A donor in a prolate valley and a parabolic well

The masses along x, y and z are 1, 1 and 20. In effective atomic units H = ½p_x² + ½p_y² + 0.025p_z² + 0.225z² − 1/r. Enclose E, the lowest level with L_z = m = 0 and even parity under z → −z, in the 3D continuum.

Bounds are rounded outwards (lower ones down, upper ones up). Gaps and percentages come from the printed numbers.

Without the attraction the spectrum starts at E₀ = 0.075, the zero-point energy of the well.

Lowering every inverse mass to 0.05 and dropping the harmonic term leaves a Coulomb level with n = 1, so E ≥ −1/(2·0.05·1²) ≥ −10.000. The kinetic energy contains 0.025(p_x² + p_y² + p_z²) and 0.475(p_x² + p_y²). Each can take part of the charge, as a Coulomb problem in 3 and 2 dimensions with n ≥ 1 and 1/2. Shares in the ratio 0.05 : 0.2375 give E ≥ −1/0.575 ≥ −1.740. From above, the trial function e^(−λr) with nℓ = 1s has ⟨H⟩ = (41/120)λ² − λ + 0.225/λ², and λ = 1.6 gives E ≤ −0.637.

To prove E ≥ ε, show that H − ε has no negative eigenvalue. For a share t of the kinetic energy, write H − ε = [t(p² + λ²)/2 − 1/r] + W. The bracket is diagonal in the Sturmians, which are Coulomb functions with the common exponent λ and ⟨1/r⟩ = 1. Its entries are tλn − 1, with n = radial nodes + ℓ + 1, so only the first few are negative. W is a sum of squares ‖Xψ‖². Projecting each Xψ on a few Sturmians can only lower it, and leaves a finite matrix (Bazley–Fox).

Take t = 0.05, λ = 11 and ε = −3.026, so that W = 0.475(p_x² + p_y²) + 0.225z² + 0.001. Drop the last term, which is positive. Let c₁ to c₈ be ψ's coefficients on (nℓ) = 1s, 2s, 3s, 3d, 4s, 4d, 5s, 5d. The bracket is nonnegative on all others, and on these it gives
  −0.45c₁² + 0.1c₂² + 0.65c₃² + 0.65c₄² + 1.2c₅² + 1.2c₆² + 1.75c₇² + 1.75c₈².
Projected on n ≤ 3, the term in p_x² + p_y² adds
  3.135(c₁ + (√2/3)c₂ − (√3/3)c₃ + (√6/3)c₄ − (1/3)c₅ + (1/3)c₆)²
  + 3.483(c₂ − (√2/2)c₅ + (√2/2)c₆)².
The term in z² adds
  1.690e-4(c₁ − (3√2/2)c₂ + √3 c₃ + √6 c₄ − (1/2)c₅ − c₆)²
  + 4.226e-4(c₂ − √6 c₃ − (4√3/5)c₄ + (3√2/2)c₅ + (9√2/5)c₆ − (√10/5)c₇ − (2√7/5)c₈)².
The sum has the diagonal 2.69, 4.28, 1.70, 2.74, 3.29, 3.29, 1.75, 1.75. Eliminating c₈ down to c₁ gives the pivots 1.75, 1.75, 3.29, 1.97, 2.47, 0.895, 1.00, 0.071. With no negative pivots, E ≥ −3.026.

Now every square is projected on n ≤ N + 1 and ℓ ≤ max ℓ + 1. The upper bound is Rayleigh–Ritz's on n ≤ N, with its own λ, and both are checked in interval arithmetic.
N | max ℓ | functions | λ | t | lower | upper | gap/binding | seconds, given λ
1 | 0 | 1 | 11 | 0.047 | −3.1 | −0.63 | 2.2 | 0.06
2 | 1 | 2 | 10 | 0.049 | −2.9 | −0.64 | 2.0 | 0.1
3 | 2 | 4 | 8 | 0.048 | −1.56 | −0.89 | 0.60 | 0.08
5 | 4 | 9 | 8 | 0.039 | −1.24 | −0.981 | 0.23 | 0.1
7 | 6 | 16 | 6 | 0.049 | −1.100 | −1.016 | 0.075 | 0.08
10 | 9 | 30 | 6 | 0.049 | −1.061 | −1.0323 | 0.026 | 0.06
14 | 13 | 56 | 8 | 0.033 | −1.0461 | −1.0404 | 0.0051 | 0.07
20 | 17 | 108 | 8 | 0.033 | −1.04299 | −1.04200 | 8.9e-4 | 0.1
28 | 21 | 198 | 10 | 0.021 | −1.04242 | −1.042216 | 1.8e-4 | 0.2
40 | 27 | 378 | 15 | 0.0098 | −1.042288 | −1.042248 | 3.6e-5 | 0.4
55 | 35 | 684 | 15 | 0.0098 | −1.042262 | −1.042251 | 9.8e-6 | 1
The binding energy obeys 1.117251 ≤ E₀ − E ≤ 1.117262, and relative gaps use its lower end. The earlier lower bounds fall short of the best upper one by 802% (heaviest mass), 62% (split charge) and 178% (the worked projection).

At N = 28 and ε = −1.04242, W = 0.4895(p_x² + p_y²) + 0.0145|p_z − 3iz|² + 0.0945z² + 0.03592. Without the term in p_x² + p_y², the bound is −18; without |p_z − 3iz|², the bound is −1.16; without z², the bound is −1.0461.

Keeping only the lowest angular momenta, at N = 28 and the same λ, with t searched afresh:
max ℓ | its weight in ψ at N = 55 (uncertified) | lower | upper
0 | 0.7241 | −2.4 | −0.64
2 | 0.2048 | −1.39 | −0.90
4 | 0.0516 | −1.123 | −0.991
6 | 0.0139 | −1.064 | −1.023
8 | 0.0039 | −1.0490 | −1.0357

The best Ritz function's moments (uncertified), with the first trial's in brackets, are ⟨1/r⟩ ≈ 2.12 (1.60), ⟨x² + y²⟩ ≈ 0.784 (0.781), ⟨z²⟩ ≈ 0.0383 (0.391), ⟨p_x² + p_y²⟩ ≈ 1.76 (1.71) and ⟨p_z²⟩ ≈ 7.62 (0.853).

Other levels, bounded the same way:
sector | level | lower | upper | level − E ≥ | ≤
m = 1, even in z | 1 | −0.1343 | −0.1339 | 0.9079 | 0.9084

Varying the coefficient of z²:
coefficient of z² | E₀ | binding at least | at most
0.036 | 0.03 | 1.0796 | 1.0798
0.144 | 0.06 | 1.1053 | 1.1055
0.225 | 0.075 | 1.1172 | 1.1173
0.576 | 0.12 | 1.1493 | 1.1494